Sum-rule bounds on the Van Vleck susceptibility of BS⁻

BS⁻ has a bond of 1.69 Å, with z pointing from B to S. Ĥ is the Coulomb Hamiltonian of 8 electrons (14 more are frozen) in 8 orbitals: 6σ² 2π⁴ 7σ² of Hartree–Fock (RHF) in aug-cc-pVDZ, and the 4 virtual combinations spanning their coupled response to a magnetic field along x. Its rounded integrals define a finite-basis problem, not the continuum one. Energies are in Eh, with totals counted from E(RHF) = −422.223 Eh. The Fock levels are 6σ −0.326 (67% on S), 2π −0.171 (83% on S), 7σ −0.114 (85% on B), v₁ 0.302, v₂ 0.606, v₃ 0.623 and v₄ 0.819. Percentages are uncertified weights of orbitals on atoms and, below, of vectors in excitations i → a of the RHF determinant (only the largest are listed).

ψ is the lowest of 480 ¹A₁ states (in C₂v). An excited state n, at ω above it, has strength s = |⟨n|L_x|ψ⟩|², with the electrons' angular momentum taken about the centre of nuclear charge. Bound ξ_xx = ½Σs/ω in atomic units, from the sums m_k = Σsωᵏ, which are expectation values in ψ, and a sharp floor under ω. Bounds are rounded outwards. Widths are taken from the printed bounds; other table entries, intermediate steps and diagnostics use unrounded values.

L_x takes ψ into 444 excited ¹B₂ states, as 77% 7σ → v₁, 9.3% 2π → v₂ and 4.8% 6σ → v₃. The lowest (93% 7σ → v₁) has ω ≥ Δ = 0.171. Both ψ and Δ come from an untimed diagonalization, and are then verified. The sums are m₀ = 4.30378, m₁ = 1.26069, m₂ = 0.554647 and m₃ = 0.331787. Putting every ω at Δ gives Unsöld's ξ_xx ≤ ½m₀/Δ = 2.1519/0.171 ≈ 12.6. The mean is a₁ = m₁/m₀ = 0.29293, so by convexity ξ_xx ≥ 2.1519/0.29293 ≈ 7.34. With the variance b₁² = m₂/m₀ − a₁² ≈ 0.043068, the worst case is a 2×2 matrix with elements a₁, b₁ and a* that has one level at Δ. That needs a* = 0.171 + 0.043068/(0.29293 − 0.171) ≈ 0.5242, so ξ_xx ≤ 2.1519/(0.29293 − 0.043068/0.5242) ≈ 10.21. From m₃ the true element is a₂ ≈ 0.6205, and 2.1519/(0.29293 − 0.043068/0.6205) ≈ 9.62 is a lower bound again. In general the sums through m_2k fix k Lanczos steps, and ξ_xx = ½m₀/(a₁ − b₁²/(a₂ − b₂²/…)). As the derivatives of 1/ω alternate in sign, this is too low when cut off after a_k (Gauss), and too high when closed by the a* that puts a pole at Δ (Radau):
k | a_k | b_k | a* | ξ_xx ≥ | ≤ | width/middle
1 | 0.2929 | 0.2075 | 0.5242 | 7.34 | 10.21 | 33%
2 | 0.6205 | 0.2335 | 0.7371 | 9.62 | 10.05 | 4.4%
3 | 1.020 | 0.5009 | 1.057 | 9.91 | 10.03 | 1.2%
4 | 1.343 | 0.5163 | 1.103 | 9.992 | 10.015 | 0.23%
5 | 1.636 | 0.6105 | 0.8709 | 10.0064 | 10.0126 | 0.062%
6 | 1.872 | 0.7355 | 0.7115 | 10.0087 | 10.0109 | 0.022%

The 6 steps take 2 ms. At k = 2, Gauss puts the rounded strengths 3.485 at 0.192 and 0.819 at 0.721, and Radau 3.066 at 0.171, 1.053 at 0.533 and 0.185 at 0.947. The uncertified spectrum's main lines are 3.03 at 0.172 (93% 7σ → v₁), 0.367 at 0.469 (92% 7σ → v₃) and 0.255 at 0.513 (87% 2π → v₂). Radau's pole at Δ gives 89% of its bound, and the real level 88% of ξ_xx. The upper side has 9.4% of the unrounded slack.

For comparison, coupled Hartree–Fock with all electrons and all of aug-cc-pVDZ gives ξ_xx = 12.1 (uncertified).

Changing B–S from 1.69 Å, with new orbitals:
B–S | Δ | m₀ | a₁ | b₁ | ξ_xx at k = 1 | at k = 6
2.00 Å | 0.149 | 5.463 | 0.2735 | 0.186 | [9.98, 14.20] | [13.7381, 13.7415]
2.30 Å | 0.114 | 6.386 | 0.2535 | 0.175 | [12.5, 19.8] | [18.407, 18.433]
2.70 Å | 0.063 | 7.360 | 0.2306 | 0.173 | [15.9, 34.5] | [29.47, 29.84]

So ξ_xx rises at each step from 1.69 Å to 2.70 Å.